Onsager's bound for 18 ions in a round harmonic trap

18 classical point ions move in three dimensions: 6 of kind A (charge q = 3, stiffness s = 1) and 12 of kind B (charge q = 1, stiffness s = 3). A pair at distance r has the energy qq′/r, and the trap gives each particle qsρ²/2, where ρ is its distance from the centre. Enclose the lowest energy E₀.

Bounds are rounded outwards (lower ones down, upper ones up). Percentage gaps come from the printed bounds.

Onsager's idea is to smear each charge over a ball of radius a. By Newton's theorem that can only lower the repulsions, and it adds the self-energy 3q²/(5a). The result is a charged fluid, whose energy is convex in its density, so it can't lie below the fluid's equilibrium.

The fluid. A layer that encloses the charge y balances at ρ³ = y/s, and adds (3/2)(sy²)^(1/3) per unit charge, whose integral is 0.9(sy⁵)^(1/3). Stiffer kinds lie inside, with empty gaps between them.
kind | y | ρ | energy
B | 0 to 12 | 0 to 1.587 | 81.643
A | 12 to 30 | 2.289 to 3.107 | 204.074
The total is 285.717.

Smearing also raises a particle's trap energy by (3/10)qsa². The two costs are least at a³ = q/s, when the ball has the fluid's density, and then total 0.9q²/a. The table uses the unrounded a.
kind | a | cost each | cost in all
A | 1.4422 | 5.61623 | 33.697
B | 0.6934 | 1.29802 | 15.576
Subtracting 49.273 gives E₀ ≥ 236.44.

The best of 300 numerical descents gives 236.44 ≤ E₀ ≤ 244.55. Its particles lie at these ρ:
kind | fluid | crystal | 2a | median distance to the nearest particle of any kind
A | 2.29–3.11 | 6 at 2.55 | 2.88 | 1.92
B | 0.00–1.59 | 12 at 1.13 | 1.39 | 1.13

Overlapping balls account for 0.9% of the gap (uncertified, from unrounded values): 24 AB pairs within 2.14, the closest at 1.92 (0.2%) and 24 BB pairs within 1.39, the closest at 1.13 (0.7%). The rest is the smeared crystal's energy above the fluid's. Relative to the correlation energy, 41.17, by which the crystal undercuts the 285.717 of the fluid, the gap is 20%. Other shapes, each at its best size, do no better:
smearing | lower bound | gap
hollow spheres | 233.9 | 26%
Gaussian clouds | 234.77 | 24%
balls of one radius, 1.069 | 230.1 | 35%

By the virial theorem the trap holds a third of E₀, so in any ground state its energy is between 78.81 and 81.52.